Ground-state phase diagram of the 3-state Potts model on the Shastry–Sutherland lattice

The infinite Shastry–Sutherland lattice has sites (1,−2), (−2,−1), (2,1), (−1,2), repeated with periods (6,0) and (0,6), with metric R² = x² + y². Each site has one of 3 colours s, and H = Σ J δ(sᵢ, sⱼ), counting each pair once, with couplings labelled by symmetry class.

class | R² | example | pairs per site
1 | 8 | (4,−1) to (2,1) | 1/2
2 | 10 | (2,1) to (−1,2) | 2
8 | 68 | (4,−1) to (−4,1) | 1

Bound the ground-state energy per site, E₀, for all real J₁, J₂ and J₈.

With spatial averages P = ⟨δ(sᵢ, sⱼ)⟩, the energy per site is E = (1/2)J₁P₁ + 2J₂P₂ + J₈P₈. An inequality that holds in every state of a small cluster can be averaged over all the cluster's symmetry images. That makes it a linear constraint on these moments in any configuration, periodic or not. Below, a, b, c, … are the values on a cluster's sites, in order, and brackets give the classes of their pairs.

On the triangle a (2,1), b (−1,2), c (1,4) [bc in class 1; ab, ac in 2], weights −1, 1, 1 give ⟨Σ N²⟩ = 3 + 2P₁ − 4P₂ ≥ 1, or L₁ = 1 + P₁ − 2P₂ ≥ 0. Here N is the total weight of the sites of one colour, and 3 integers with a given sum have the least Σ N² when as equal as possible.
On the 4-site cluster a (4,−1), b (2,1), c (−1,2), d (−4,1) [ab in 1; bc, cd in 2; da in 8], one of a = b, b = c, c = d, d ≠ a must fail. Their failure rates obey (1 − P₁) + 2(1 − P₂) + (P₈) ≥ 1, or L₂ = 2 − P₁ − 2P₂ + P₈ ≥ 0.
On a (−4,1), b (2,1), c (−1,2), d (1,4) [cd in 1; ac, bc, bd in 2; ad in a further class 5, with R² = 34; ab in a further class 6, with R² = 36], unit weights give ⟨Σ N²⟩ = 4 + 2P₁ + 6P₂ + 2P₅ + 2P₆ ≥ 4+1+1, or −1 + P₁ + 3P₂ + P₅ + P₆ ≥ 0. On a (1,−2), b (4,−1), c (−4,1), d (2,1) [bd in 1; ab, ad in 2; ac in 5; cd in 6; bc in 8], weights 1, 1, −1, 1 give ⟨Σ N²⟩ = 4 + 2P₁ + 4P₂ − 2P₈ − 2P₅ − 2P₆ ≥ 1+1, or 1 + P₁ + 2P₂ − P₈ − P₅ − P₆ ≥ 0. Adding these two cancels P₅ and P₆ and leaves L₃ = 2P₁ + 5P₂ − P₈ ≥ 0.
On (4,−1), (2,1), (−1,2) [ab in 1; bc in 2; ac in 5], weights −1, 1, 1 give ⟨Σ N²⟩ = 3 − 2P₁ + 2P₂ − 2P₅ ≥ 1, or 1 − P₁ + P₂ − P₅ ≥ 0. On the square a (−1,−4), b (4,−1), c (−4,1), d (1,4) [ab, ac, bd, cd in 5; ad, bc in 8], unit weights give ⟨Σ N²⟩ = 4 + 4P₈ + 8P₅ ≥ 4+1+1, or −1 + 2P₈ + 4P₅ ≥ 0. Adding these two with weights 4 and 1 cancels P₅ and leaves L₄ = 3 − 4P₁ + 4P₂ + 2P₈ ≥ 0.
On a (−1,−4), b (1,−2), c (4,−1), d (−4,1), e (2,1), f (−1,2), g (1,4), with [ab] for δ(a, b), add these lines, whose means follow the arrows:
  −([ab] + [fg]) → −2P₁
  −[df] − 2([bc] + [be]) − 5[eg] → −10P₂
  4[ag] + [cd] → 5P₈
  [ac] + [ad] + [cg] + [dg] − [bd] − 3[ae] → 0, in class 5
  [bg] − [af] → 0, in class 6
Over 3⁷ states the least sum is −8, so L₅ = 8 − 2P₁ − 10P₂ + 5P₈ ≥ 0.
On a (−1,−4), b (1,−2), c (−2,−1), d (4,−1), e (−4,1), f (2,1), g (−1,2), k (1,4), add:
  −2([ab] + [ce] + [df] + [gk]) → −8P₁
  −([bc] + [bf] + [cg] + [fg]) − 4([ac] + [bd] + [eg] + [fk]) → −20P₂
  6([ak] + [de]) → 12P₈
  2([ad] + [ae] + [dk] + [ek]) − 2([af] + [be] + [ck] + [dg]) → 0, in class 5
Over 3⁸ states the least sum is −18, so L₆ = 9 − 4P₁ − 10P₂ + 6P₈ ≥ 0.
On a cluster of 10 sites, optimized weights (not listed), checked on all 3¹⁰ states, give L₇ = 1 + 6P₁ + 12P₂ − 4P₈ ≥ 0.

These, with the obvious P₁ ≥ 0, 1 − P₁ ≥ 0, P₂ ≥ 0, P₈ ≥ 0 and 1 − P₈ ≥ 0, enclose a polytope with 15 vertices. As E is linear, its least value at a vertex bounds E₀ from below.

vertex | k with Lₖ = 0 | P₁ | P₂ | P₈ | E
I | 1, 2 | 1 | 1 | 1 | (J₁ + 4J₂ + 2J₈)/2
II | – | 1 | 0 | 1 | (J₁ + 2J₈)/2
III | 1 | 0 | 1/2 | 0 | J₂
IV | 2, 6 | 1 | 1/2 | 0 | (J₁ + 2J₂)/2
V | 4 | 1 | 1/4 | 0 | (J₁ + J₂)/2
VI | 4 | 1 | 0 | 1/2 | (J₁ + J₈)/2
VII | 3, 7 | 1/2 | 0 | 1 | (J₁ + 4J₈)/4
VIII | 1 | 0 | 1/2 | 1 | J₂ + J₈
IX | 7 | 0 | 1/4 | 1 | (J₂ + 2J₈)/2
X | 1, 2, 5, 6 | 2/3 | 5/6 | 1/3 | (J₁ + 5J₂ + J₈)/3
XI | 3 | 0 | 0 | 0 | 0
XII | 4 | 3/4 | 0 | 0 | 3J₁/8
XIII | 3, 7 | 0 | 1/8 | 5/8 | (2J₂ + 5J₈)/8
XIV | 5, 6 | 1/2 | 7/10 | 0 | (5J₁ + 28J₂)/20
XV | 1, 5 | 3/7 | 5/7 | 0 | (3J₁ + 20J₂)/14

Periodic structures realize these:
I: colour 1 everywhere.
II: colour 1 where x ≡ 0 mod 2; otherwise colour 2 (4-site cell).
III: colour 1 where y ≡ 2 mod 3; otherwise colour 2 (4-site cell).
IV: colour 1 where x − y ≡ 1 mod 4; otherwise colour 2 (8-site cell).
V: colour 1 where x + y ≡ 1, 5 mod 12; colour 2 for 3; otherwise colour 3 (8-site cell).
VI: colour 1 where x + y ≡ 1, 5 mod 12; colour 2 for 7, 11; otherwise colour 3 (8-site cell).
VII: colour 1 where x + y ≡ 1, 11 mod 12; colour 2 for 5, 7; otherwise colour 3 (8-site cell).
VIII: colour 1 where 3x − y ≡ 1, 11 mod 12; otherwise colour 2 (8-site cell).
IX: colour 1 at (5,2), (1,4); colour 2 at (−2,−1), (2,1); otherwise colour 3, with periods (6,6), (6,−6) (8-site cell).
X: colour 1 where y ≡ 1, 2, 4, 5, 7, 8 mod 18; otherwise colour 2 (12-site cell).
XI: colour 1 where y ≡ 1, 5 mod 9; colour 2 for 2, 7; otherwise colour 3 (12-site cell).
XII: colour 1 where x − y ≡ 3, 15 mod 24; colour 2 for 1, 9, 17, 19, 23; otherwise colour 3 (16-site cell).
XIII: colour 1 at (−2,−1), (2,1), (4,5), (−4,7); colour 2 at (1,−2), (7,−2), (−1,2), (5,2), (−2,5), (2,7); otherwise colour 3, with periods (12,0), (0,12) (16-site cell).

No structure was found for XIV or XV, so the bounds do not meet everywhere. At J₁ = 0, J₂ = −1, J₈ = 1, for example, XV and X give −10/7 ≤ E₀ ≤ −4/3, a gap of 4.1% of the range of the realized vertices' energies, −4/3 to 1. A structure found away from the vertices narrows this gap. A realized vertex is a ground state wherever no adjacent vertex (in brackets) is lower, for example:
VII: J₁ ≥ 0 (II), 2J₂ ≥ J₁ (IX), J₁ + 4J₈ ≤ 0 (XI), 2J₂ ≥ 2J₁ + 3J₈ (XIII).
VIII: J₁ + 2J₂ ≥ 0 (I), J₈ ≤ 0 (III), J₂ ≤ 0 (IX).
IX: J₁ ≥ 2J₂ (VII), J₂ ≥ 0 (VIII), 2J₂ + 3J₈ ≤ 0 (XIII).
X: J₁ + 2J₂ + 4J₈ ≥ 0 (I), J₁ ≥ 4J₂ + 2J₈ (IV), 5J₁ + 16J₂ + 20J₈ ≤ 0 (XIV), 5J₁ + 10J₂ + 14J₈ ≤ 0 (XV).
XI: J₂ ≥ 0 (III), J₁ + 4J₈ ≥ 0 (VII), J₁ ≥ 0 (XII), 2J₂ + 5J₈ ≥ 0 (XIII).
XII: J₁ + 4J₂ ≥ 0 (V), J₁ + 4J₈ ≥ 0 (VI), J₁ ≤ 0 (XI).
XIII: 2J₁ + 3J₈ ≥ 2J₂ (VII), 2J₂ + 3J₈ ≥ 0 (IX), 2J₂ + 5J₈ ≤ 0 (XI).

The last table starts from the box in which each moment has its own range, and admits the Lₖ by cluster size. It counts the region's vertices and those that a structure realizes. The searches whose results were kept took 0.4 s.

inequalities | vertices | realized | relative volume
none | 8 | 3 | 1.46
up to 3 sites | 8 | 5 | 1.10
up to 4 sites | 12 | 10 | 1.005
up to 7 sites | 14 | 11 | 1.004
up to 8 sites | 14 | 11 | 1.002
up to 10 sites | 15 | 13 | 1.000